Stark shift of HSeF at 20 kV/cm

Treat HSeF as a rigid rotor with principal axes a, b and c, ignoring nuclear spin. Its calculated dipole (B3LYP/def2-TZVPPD) is 1.75 D along the a axis and 0.57 D along the b axis. With no angular momentum about the field, a state is a function of the field's direction n = (x, y, z) in the frame (a, b, c). In GHz, with its rounded rotational constants, a coupling of 0.5034 per D·kV/cm and L = −i n×∇ on the unit sphere,

H = 234.5 L_x² + 10.45 L_y² + 10 L_z² − 17.6x − 5.7y.

Bound its lowest eigenvalue E, and how well 20 kV/cm orients the dipole. All claims are about this model, not about experiment.

Bounds, including derived ones and any figure marked "at least", are rounded outwards (lower ones down, upper ones up), and the field term's minimum is rounded down. Gaps and percentages come from the printed bounds.

The field term alone gives E ≥ −18.5000. To use the kinetic energy, take Barta's bound E ≥ min Hψ/ψ with ψ = exp(k·n). The linear part of this local energy is (20.45k_x − 17.6)x + (244.5k_y − 5.7)y, when k_z = 0, and the rest is −234.5(n×k)_x² − 10.45(n×k)_y² − 10(n×k)_z². Cancelling the linear part, with k ≈ (0.861, 0.0233, 0), proves E ≥ −7.87. The better choice k = (0.64, 0.023, 0) has

Hψ/ψ ≈ −4.512x − 0.077y − 0.005x² + 0.294xy − 4.096y² − 4.404z².

Add 4.41(x² + y² + z² − 1), which is zero, and complete the squares:

4.405(x + 0.03342y − 0.5122)² + 0.3091(y + 0.1202)² + 0.005629z² − 5.57.

Done in exact fractions, this gives E ≥ −5.57.

From above, k = (0.75, 0.02, 0) has |⟨n⟩| = coth 2|k| − 1/(2|k|) = 0.438244, with |k| = 0.750267, and energy (0.438244/0.750267)(10.225·0.75² + 122.25·0.02² − 17.6·0.75 − 5.7·0.02). Hence E ≤ −4.388.

For a convergent ladder, keep the spherical harmonics up to J, and within the rest replace the field term by its minimum, about −18.5000. That lowers H and leaves only shell J + 1 coupled; higher shells lie above 10(J + 2)(J + 3) − 18.5000. At J = 0 the coupled levels solve E = −17.6²/[3(1.95 − E)] − 5.7²/[3(226.00 − E)], the rest of shell 1 lies at 226.45, and the bound is the least of all these.

J | lower | Ritz (upper) | gap/|E| | time
0 | −9.3 | 0 | 210% | 6 ms
1 | −4.50 | −4.22 | 6.3% | 4 ms
2 | −4.4212 | −4.4189 | 0.052% | 6 ms
3 | −4.4208336 | −4.4208274 | 0.00014% | 5 ms
4 | −4.4208331 | −4.4208329 | 4.5×10⁻⁶% | 6 ms

So the exponentials miss E by 26% from below and 0.74% from above, and the ladder passes them at J = 1 and J = 2. Second-order perturbation theory, −(17.6²/20.45 + 5.7²/244.5)/3 = −5.093, is too low by at least 0.67. Harmonic libration about the field, with quanta 19.24 and 34.26, gives half their sum less 18.5000, or 8.25, too high by at least 12. Taken alone, the dipole along a gives [−4.3820, −4.3819] and the dipole along b gives [−0.044295, −0.044294]; their sum is too low by at least 0.0053.

E is concave in the field, and its slope against the relative field is −√(17.6² + 5.7²)⟨cos⟩, for the angle between dipole and field. At 19.8 and 20.2 kV/cm it is at least −4.3427 and −4.49945, against at most −4.42083 midway. So (−4.3427 + 4.42083)/0.01 ≤ √(17.6² + 5.7²)⟨cos⟩ ≤ (−4.42083 + 4.49945)/0.01, and for HSeF ⟨cos⟩ lies in [0.4223, 0.4250]. The last Ritz state has ⟨n⟩ = (0.441, 0.014, 0), uncertified, for a dipole along (0.951, 0.308, 0). The next eigenvalue of this H, 20.45 above E without a field, lies in [22.76123, 22.76124] by the last row's matrices, which is 27.1820 to 27.1821 above it.

Gaps and ratios use the printed bounds unless stated. Intermediate decimals and uncertified values are each rounded from full precision. The comparisons with E use the table's best bounds, which are tighter than the worked exponentials'.